Projected repulsion in K¹⁴⁺

In atomic units and in the continuum, five electrons around a fixed charge 19 have H = Σ (pᵢ²/2 − 19/rᵢ) + Σ 1/rᵢⱼ, with ten pairs. Bound the lowest energy E with 3 spins up and 2 down.

Final and intermediate bounds are rounded outwards (lower ones down, upper ones up). Gaps come from the printed bounds.

1. Bare shells. Without repulsion, E ≥ −(361/2)·(2 + 3/4) = −3971/8 ≥ −496.38, and the next bare level is 1805/72 higher.

2. One projection. By convexity and Σ rᵢⱼ² ≤ 5Σ rᵢ², the repulsion V is at least 10^(3/2)/√(5Σ rᵢ²). For nuclear charge Z, Z²⟨r²⟩ is 3, 42 and 30 in 1s, 2s and 2p, so the bare ground states have Z²⟨Σ rᵢ²⟩ ≤ 2·3 + 2·42 + 30 = 120. By Cauchy–Schwarz, V is at least their projector times a credit of 1/max⟨1/V⟩ (Bazley), which lifts them and leaves the next level in place. The credit is at least 19·10^(3/2)/√(5·120) ≥ 24.52, so E ≥ −3971/8 + min(24.52, 1805/72) ≥ −471.86.

3. Projections pair by pair. By Cauchy–Schwarz, 1/r₁₂ is at least the inverse of r₁₂'s matrix on the pair states with n ≤ 2, and zero on the rest. In each block of spin, angular momentum and parity, the elements of Zr₁₂ between the configurations named are at most, in magnitude,
¹S (1s², 1s2s, 2s², 2p²): [2.19, 0.64, 0.05, 0.24; 0.64, 6.18, 0.28, 0.84; 0.05, 0.28, 8.47, 1.89; 0.24, 0.84, 1.89, 6.84]
¹Pᵒ (1s2p, 2s2p): [5.11, 0.12; 0.12, 6.73]
¹Dᵉ (2p²): [7.07]
³S (1s2s): [6.27]
³Pᵉ (2p²): [7.22]
³Pᵒ (1s2p, 2s2p): [5.39, 0.57; 0.57, 8.91]
Each matrix is below the diagonal of its row sums, whose largest values are 3.12 for 1s², 7.94 for 1s2s, 5.96 for 1s2p, 10.69 for 2s², 9.48 for 2s2p and 9.81 for 2p². Inverting, each such pair repels by at least Z over that number.

4. Occupation numbers. The pairs repel by at least 6.089 (1s²), 2.392 (1s2s), 3.187 (1s2p), 1.777 (2s²), 2.004 (2s2p) and 1.936 (2p²). Any electron outside n ≤ 2 has at least −361/18 and is given no repulsion. So H is at least a function of the 1s, 2s and 2p occupations, and E is at least its minimum over those that the spins allow. The four lowest of the 36 choices are
1s² 2s² 2p¹: −2·(361/2) − 3·(361/8) + 6.089 + 4·2.392 + 2·3.187 + 1.777 + 2·2.004 ≥ −468.56
1s² 2s¹ 2p²: −2·(361/2) − 3·(361/8) + 6.089 + 2·2.392 + 4·3.187 + 2·2.004 + 1.936 = −466.81
1s² 2p³: −2·(361/2) − 3·(361/8) + 6.089 + 6·3.187 + 3·1.936 ≥ −465.36
1s² 2s² with 1 at n ≥ 3: −2·(361/2) − 2·(361/8) − 361/18 + 6.089 + 4·2.392 + 1.777 ≥ −453.88
So E ≥ −468.56.

5. A determinant's repulsion. Fill 1s 2s 2p₁ with spin up and 1s 2s with spin down, all hydrogenic with charge ζ. In Slater integrals, ⟨V⟩ is
F⁰(1s,1s) + 2F⁰(1s,2p) + 4F⁰(1s,2s) + 2F⁰(2p,2s) + F⁰(2s,2s) − 2G⁰(1s,2s) − (1/3)G¹(1s,2p) − (1/3)G¹(2p,2s),
or ζ times 5/8 + 2·(59/243) + 4·(17/81) + 2·(83/512) + 77/512 − 2·(16/729) − (1/3)(112/2187) − (1/3)(45/512) ≤ 2.33445.

6. The upper bound. ⟨H⟩ ≤ (11/8)ζ² − 49.91555ζ, and ζ ≈ 18.15 gives E ≤ −49.91555²/(11/2) ≤ −453.01.

Result: −468.56 ≤ E ≤ −453.01. Relative to the trial energy's rise above step 1, 43.37, the gaps are 43.5% (one projection) and 35.9% (pair projections).

Second case. Projected repulsion in Fe²¹⁺. Five electrons around a fixed charge 26 have H = Σ (pᵢ²/2 − 26/rᵢ) + Σ 1/rᵢⱼ, with ten pairs.

1. Bare shells. Without repulsion, E ≥ −338·(2 + 3/4) = −929.5, and the next bare level is 845/18 higher.

2. One projection. The credit is at least 26·10^(3/2)/√(5·120) ≥ 33.56, so E ≥ −1859/2 + min(33.56, 845/18) = −895.94.

3. Projections pair by pair. As in the last case.

4. Occupation numbers. The pairs repel by at least 8.333 (1s²), 3.274 (1s2s), 4.362 (1s2p), 2.432 (2s²), 2.742 (2s2p) and 2.650 (2p²). Any electron outside n ≤ 2 has at least −338/9 and is given no repulsion. The four lowest of the 36 choices are
1s² 2s² 2p¹: −2·338 − 3·(169/2) + 8.333 + 4·3.274 + 2·4.362 + 2.432 + 2·2.742 ≥ −891.44
1s² 2s¹ 2p²: −2·338 − 3·(169/2) + 8.333 + 2·3.274 + 4·4.362 + 2·2.742 + 2.650 ≥ −889.04
1s² 2p³: −2·338 − 3·(169/2) + 8.333 + 6·4.362 + 3·2.650 ≥ −887.05
1s² 2s² with 1 at n ≥ 3: −2·338 − 2·(169/2) − 338/9 + 8.333 + 4·3.274 + 2.432 ≥ −858.70
So E ≥ −891.44.

5. A determinant's repulsion. As in the last case.

6. The upper bound. ⟨H⟩ ≤ (11/8)ζ² − 69.16555ζ, and ζ ≈ 25.15 gives E ≤ −69.16555²/(11/2) ≤ −869.79.

Result: −891.44 ≤ E ≤ −869.79. Relative to the trial energy's rise above step 1, 59.71, the gaps are 43.8% (one projection) and 36.3% (pair projections).

Third case. Projected repulsion in Ga²⁶⁺. Five electrons around a fixed charge 31 have H = Σ (pᵢ²/2 − 31/rᵢ) + Σ 1/rᵢⱼ, with ten pairs.

1. Bare shells. Without repulsion, E ≥ −(961/2)·(2 + 3/4) = −10571/8 ≥ −1321.4, and the next bare level is 4805/72 higher.

2. One projection. The credit is at least 31·10^(3/2)/√(5·120) ≥ 40.02, so E ≥ −10571/8 + min(40.02, 4805/72) ≥ −1281.4.

3. Projections pair by pair. As in the last case.

4. Occupation numbers. The pairs repel by at least 9.935 (1s²), 3.904 (1s2s), 5.201 (1s2p), 2.899 (2s²), 3.270 (2s2p) and 3.160 (2p²). Any electron outside n ≤ 2 has at least −961/18 and is given no repulsion. The four lowest of the 36 choices are
1s² 2s² 2p¹: −2·(961/2) − 3·(961/8) + 9.935 + 4·3.904 + 2·5.201 + 2.899 + 2·3.270 ≥ −1276.0
1s² 2s¹ 2p²: −2·(961/2) − 3·(961/8) + 9.935 + 2·3.904 + 4·5.201 + 2·3.270 + 3.160 ≥ −1273.2
1s² 2p³: −2·(961/2) − 3·(961/8) + 9.935 + 6·5.201 + 3·3.160 ≥ −1270.8
1s² 2s² with 1 at n ≥ 3: −2·(961/2) − 2·(961/8) − 961/18 + 9.935 + 4·3.904 + 2.899 ≥ −1226.2
So E ≥ −1276.0.

5. A determinant's repulsion. As in the last case.

6. The upper bound. ⟨H⟩ ≤ (11/8)ζ² − 82.91555ζ, and ζ ≈ 30.15 gives E ≤ −82.91555²/(11/2) ≤ −1249.9.

Result: −1276.0 ≤ E ≤ −1249.9. Relative to the trial energy's rise above step 1, 71.5, the gaps are 44.1% (one projection) and 36.5% (pair projections).